Rydberg blockade on a 19-site fragment of the face-centred cubic lattice, at detuning Δ = 4

Among 19 atoms, the blockaded pairs are 1–3, 1–5, 2–4, 2–6, 3–5, 3–7, 4–6, 4–8, 7–11, 7–12, 7–15, 8–13, 8–14, 8–16, 9–17, 10–18, 11–15, 12–15, 12–17, 13–16, 13–18, 14–16, 17–19, 18–19. No such pair may be doubly excited. In units of half the Rabi frequency, H = −Σ σˣᵢ − Δk on the allowed configurations, where k counts excited atoms and Δ = 4. Bound the lowest energy E₀.

Bounds, including those on Hψ/ψ, ⟨k⟩ and the cliques' levels, are rounded outwards (lower ones down, upper ones up). Widths come from the printed bounds.

Keeping the blockade only inside the cliques {1,3,5}, {2,4,6}, {7,11,15}, {8,14,16}, {9,17}, {10,18}, {12}, {13}, {19} enlarges the space, which can only lower the energy. Each clique is then a superatom whose drive grows as √size, with lowest level −(4 + √(16 + 4×3))/2 > −4.646, −(4 + √(16 + 4×2))/2 > −4.45 and −(4 + √(16 + 4×1))/2 > −4.237, so E₀ ≥ −4×4.646 − 2×4.45 − 3×4.237 = −40.195.

Off-diagonal elements are ≤ 0, so E₀ ≥ min Hψ/ψ for any ψ > 0 (Barta). The N(k) configurations with k excitations leave at most F(k) atoms free to be excited. Take ψ = 1.55ᵏ. Then Hψ/ψ (last column) is lowest for an excited set that leaves the most free:
k | N | such a set | its free atoms | F | −k/1.55 − 4k − 1.55F ≥
0 | 1 | {} | {1…19} | 19 | −29.45
1 | 19 | {9} | {1…8,10…16,18,19} | 17 | −31
2 | 147 | {9,10} | {1…8,11…16,19} | 15 | −32.55
3 | 598 | {9,10,19} | {1…8,11…16} | 14 | −35.64
4 | 1379 | {1,9,10,19} | {2,4,6,7,8,11…16} | 11 | −35.64
5 | 1811 | {9,10,11,12,19} | {1…6,8,13,14,16} | 10 | −38.73
6 | 1297 | {1,9,10,11,12,19} | {2,4,6,8,13,14,16} | 7 | −38.73
7 | 477 | {9…14,19} | {1…6} | 6 | −41.82
8 | 99 | {1,9…14,19} | {2,4,6} | 3 | −41.82
9 | 9 | {1,2,9…14,19} | {} | 0 | −41.81
So this ψ gives E₀ ≥ −41.82. From above, ψ = 5.1ᵏ weights the rows by N×26.01ᵏ, mostly k = 7 (5.2%), k = 8 (28.0%) and k = 9 (66.2%). The unrounded weights give ⟨k⟩ ≥ 8.598, so E₀ ≤ −(4 + 2/5.1)⟨k⟩ ≤ −37.76.

Now let ψ be any function of k. Barta gives E₀ ≥ −41.57 if every ratio r(k) = ψ(k+1)/ψ(k) has F(k)r(k) ≤ 41.57 − 4k − k/r(k−1). Rounding each down:
  r(0) = 41.57/19 → 2.187
  r(1) = (41.57 − 4 − 1/2.187)/17 → 2.183
  r(2) = (41.57 − 8 − 2/2.183)/15 → 2.176
  r(3) = (41.57 − 12 − 3/2.176)/14 → 2.013
  r(4) = (41.57 − 16 − 4/2.013)/11 → 2.143
  r(5) = (41.57 − 20 − 5/2.143)/10 → 1.923
  r(6) = (41.57 − 24 − 6/1.923)/7 → 2.064
  r(7) = (41.57 − 28 − 7/2.064)/6 → 1.696
  r(8) = (41.57 − 32 − 8/1.696)/3 → 1.617
and finally 41.57 − 36 − 9/1.617 ≈ 0.0041 ≥ 0. This is a tridiagonal eigenproblem with squared off-diagonals (k+1)F(k) = 19, 34, 45, 56, 55, 60, 49, 48, 27. Rayleigh's upper bound replaces F(k) by its mean (k+1)N(k+1)/N(k), giving 19, 2²×147/19 ≈ 30.9, 3²×598/147 ≈ 36.6, 4²×1379/598 ≈ 36.9, 5²×1811/1379 ≈ 32.8, 6²×1297/1811 ≈ 25.8, 7²×477/1297 ≈ 18.0, 8²×99/477 ≈ 13.3, 9²×9/99 ≈ 7.36.

Or each excited atom brings its own factor:
atoms | neighbours | factor | true occupation ≈
9, 10 | 9: {17} | 4.01 | 0.95
1, 2, 5, 6 | 1: {3,5} | 1.55 | 0.29
11, 14 | 11: {7,15} | 4 | 0.95
19 | 19: {17,18} | 4.01 | 0.95
3, 4 | 3: {1,5,7} | 1.55 | 0.29
12, 13 | 12: {7,15,17} | 4 | 0.95
15, 16 | 15: {7,11,12} | 0.25 | 0.0002
17, 18 | 17: {9,12,19} | 0.35 | <0.0001
7, 8 | 7: {3,11,12,15} | 0.25 | 0.0001
Of the 5837 configurations, none is worse than the first of these three:
  {9,10,19} excited, {1…8,11…16} free: −12 − 3/4.01 − 6×1.55 − 4×0.25 − 4×4 ≥ −39.049
  {9,10,11,12,19} excited, {1…6,8,13,14,16} free: −20 − 3/4.01 − 2/4 − 6×1.55 − 2×0.25 − 2×4 ≥ −39.049
  {9…14,19} excited, {1…6} free: −28 − 3/4.01 − 4/4 − 6×1.55 ≥ −39.049
So E₀ ≥ −39.049, against −41.82 with one factor.

Barta's and Rayleigh's bounds, each optimized separately, with parameters counted after symmetry and widths relative to the 2.9462 that driving provably gains below −36:
  ψ(k), from the two tridiagonal eigenvalues (9 parameters): [−41.5672, −37.7679], 129%
  a factor per excited atom (9 parameters): [−39.0384, −38.9461], 3.1%
  × a function of k (17 parameters, 0.1 s): [−39.0014, −38.9461], 1.9%
  × a factor per free atom (23 parameters, 0.5 s): [−38.94697, −38.94620], 0.026%
  × second-neighbour pair factors (30 parameters, 0.7 s): [−38.94636, −38.94620], 0.0054%
  eigenvector (all 5837 configurations): [−38.94621, −38.94620]

Eigenvectors also give E₀ ≥ −36.8581 at Δ = 3.75 and −41.0494 at 4.25. By concavity in Δ, the ground state's ⟨k⟩ lies between 4(38.9462 − 36.8581) = 8.3524 and 4(41.0494 − 38.9462) = 8.4128. So a measurement finds one of the 9 maximum independent sets with probability ≥ ⟨k⟩ − 8 ≥ 0.3524 (numerically 0.53).